A rational local energy for a quadratic-plus-sextic potential in three dimensions

(a) A particle in three dimensions has H = −∇² + V with V = 9r⁶ − r²/2 (ħ²/2m = 1). E₀ is its lowest energy. Bound E₀ by Barta's inequality, with a polynomial factor in the positive function, and by a trial state.
(b) E₀ is its lowest energy with angular momentum ℓ = 3. The rest is as in (a).

Bounds are rounded outwards (lower ones down, upper ones up). Gaps and percentages come from the rounded numbers as printed.

(a) The ground state has no node, so work among radial states. Here ∇²ψ = ψ″ + 2ψ′/r, with weight r².

If ψ > 0 and U = Hψ/ψ, the energy of any gψ is ∫ψ²(g′² + Ug²) with the same weight, so E₀ ≥ inf U.

Take ψ = φ = e^(−3r²/2). Then
  ψ′/φ = −3r
  ∇²ψ/φ = 9r² − 9
  U = 9r⁶ − 19r²/2 + 9
  U − 26/5 = 9r⁶ − 19r²/2 + 19/5 = 9r²(r² − 2/3)² + 12(r² − 9/16)² + 1/320 ≥ 0
so E₀ ≥ 26/5 = 5.2.

Take ψ = (1 + r²)φ with φ = e^(−17r²/8). Then
  ψ′/φ = −17r³/4 − 9r/4
  ∇²ψ/φ = 289r⁴/16 − 187r²/16 − 27/4
  U = (9r⁸ + 9r⁶ − 297r⁴/16 + 179r²/16 + 27/4)/(1 + r²)
  (r² + 1)(U − 37/6) = 9r⁸ + 9r⁶ − 297r⁴/16 + 241r²/48 + 7/12 = (r² − 7/12)²(9r⁴ + 39r²/2 + 1/8) + (r² − 47/64)² + 55/36864 ≥ 0
so E₀ ≥ 37/6 > 6.16.

Take ψ = (1 + 11r²/6 + 7r⁴/3)φ with φ = e^(−13r²/4). Then
  ψ′/φ = −91r⁵/6 − 31r³/12 − 17r/6
  ∇²ψ/φ = 1183r⁶/12 − 715r⁴/8 + 11r²/2 − 17/2
  U = (21r¹⁰ + 33r⁸/2 − 363r⁶/4 + 2123r⁴/24 − 6r² + 17/2)/(1 + 11r²/6 + 7r⁴/3)
  (14r⁴ + 11r² + 6)(U − 104/15) = 126r¹⁰ + 99r⁸ − 1089r⁶/2 + 26021r⁴/60 − 1684r²/15 + 47/5 = (r² − 1/5)²[126r²(r² − 4/5)² + 351(r² − 3169/3900)² + 17131/390000] + 16r²/375 + 4807/37500 ≥ 0
so E₀ ≥ 104/15 > 6.93.

Upper bound. The mean energy of any trial state is at least E₀. The state ψ = e^(−ar²/2) has ⟨rⁿ⁺²⟩/⟨rⁿ⟩ = (n + 3)/(2a), and kinetic energy 3a/2. So ⟨H⟩ = 3a/2 + 945/(8a³) − 3/(4a), which has a minimum near a = 3.89, and a = 4 gives E₀ ≤ 6 + 945/512 − 3/16 = 3921/512 < 7.66.

A more flexible state does better. Take ψ = (1 + 3r²)φ with φ = e^(−3r²), so that ψ′/φ = −18r³. Averaging over the normalized φ², ⟨rⁿ⁺²⟩/⟨rⁿ⟩ = (n + 3)/12, so ⟨r²⟩ = 1/4, ⟨r⁴⟩ = 5/48, ⟨r⁶⟩ = 35/576, ⟨r⁸⟩ = 35/768 and ⟨r¹⁰⟩ = 385/9216. Then
  norm = ⟨9r⁴ + 6r² + 1⟩ = 15/16 + 3/2 + 1 = 55/16
  kinetic = ⟨324r⁶⟩ = 315/16
  potential = ⟨81r¹⁰ + 54r⁸ + 9r⁶/2 − 3r⁴ − r²/2⟩ = 3465/1024 + 315/128 + 35/128 − 5/16 − 1/8 = 5817/1024
and E₀ ≤ (315/16 + 5817/1024)/(55/16) = 25977/3520 < 7.38.

So 6.93 ≤ E₀ ≤ 7.38, a gap of 6.1% of the zero-point energy (7.35). Numerically (uncertified) E₀ ≈ 7.306. On the same scale the lower bounds 5.20, 6.16 and 6.93 miss it by 29%, 16% and 5.1%, and the upper bounds 7.66 and 7.38 by 4.8% and 1.0%.

(b) Writing ψ = r³Yf(r), with Y a spherical harmonic, makes f a radial function in 9 dimensions, with ∇²f = f″ + 8f′/r and weight r⁸.

If f > 0 and U = Hf/f, the energy of any gf is ∫f²(g′² + Ug²) with the same weight, so E₀ ≥ inf U.

Take f = φ = e^(−5r²/2). Then
  f′/φ = −5r
  ∇²f/φ = 25r² − 45
  U = 9r⁶ − 51r²/2 + 45
  U − 227/8 = 9r⁶ − 51r²/2 + 133/8 = 9r²(r² − 1)² + 18(r² − 23/24)² + 3/32 ≥ 0
so E₀ ≥ 227/8 > 28.37.

Take f = (1 + r²)φ with φ = e^(−3r²). Then
  f′/φ = −6r³ − 4r
  ∇²f/φ = 36r⁴ − 42r² − 36
  U = (9r⁸ + 9r⁶ − 73r⁴/2 + 83r²/2 + 36)/(1 + r²)
  (r² + 1)(U − 235/8) = 9r⁸ + 9r⁶ − 73r⁴/2 + 97r²/8 + 53/8 = (r² − 1)²(9r⁴ + 27r² + 1/2) + 8(r² − 7/8)² + r²/8 ≥ 0
so E₀ ≥ 235/8 > 29.37.

Take f = (1 + 5r²/6 + 19r⁴/6)φ with φ = e^(−4r²). Then
  f′/φ = −76r⁵/3 + 6r³ − 19r/3
  ∇²f/φ = 608r⁶/3 − 1132r⁴/3 + 350r²/3 − 57
  U = (57r¹⁰/2 + 15r⁸/2 − 781r⁶/4 + 4523r⁴/12 − 703r²/6 + 57)/(1 + 5r²/6 + 19r⁴/6)
  (19r⁴ + 5r² + 6)(U − 251/8) = 171r¹⁰ + 45r⁸ − 2343r⁶/2 + 13323r⁴/8 − 6879r²/8 + 615/4 = (r² − 1/2)²[171r²(r² − 1)² + 558(r² − 1559/1488)² + 2399/3968] + 45r²/16 + 15/32 ≥ 0
so E₀ ≥ 251/8 > 31.37.

Upper bound. The state f = e^(−ar²/2) has ⟨rⁿ⁺²⟩/⟨rⁿ⟩ = (n + 9)/(2a), and kinetic energy 9a/2. So ⟨H⟩ = 9a/2 + 11583/(8a³) − 9/(4a), which has a minimum near a = 5.55, and a = 6 gives E₀ ≤ 27 + 429/64 − 3/8 = 2133/64 < 33.33.

A more flexible state does better. Take f = (1 + 5r²)φ with φ = e^(−15r²/4), so that f′/φ = 5r/2 − 75r³/2. Averaging over the normalized φ², ⟨rⁿ⁺²⟩/⟨rⁿ⟩ = (n + 9)/15, so ⟨r²⟩ = 3/5, ⟨r⁴⟩ = 11/25, ⟨r⁶⟩ = 143/375, ⟨r⁸⟩ = 143/375 and ⟨r¹⁰⟩ = 2431/5625. Then
  norm = ⟨25r⁴ + 10r² + 1⟩ = 11 + 6 + 1 = 18
  kinetic = ⟨5625r⁶/4 − 375r⁴/2 + 25r²/4⟩ = 2145/4 − 165/2 + 15/4 = 915/2
  potential = ⟨225r¹⁰ + 90r⁸ − 7r⁶/2 − 5r⁴ − r²/2⟩ = 2431/25 + 858/25 − 1001/750 − 11/5 − 3/10 = 47897/375
and E₀ ≤ (915/2 + 47897/375)/18 < 32.52.

So 31.37 ≤ E₀ ≤ 32.52, a gap of 3.5% of the height above the bottom of the well (32.4). Numerically (uncertified) E₀ ≈ 32.319. On the same scale the lower bounds 28.37, 29.37 and 31.37 miss it by 12%, 9.1% and 2.9%, and the upper bounds 33.33 and 32.52 by 3.1% and 0.62%.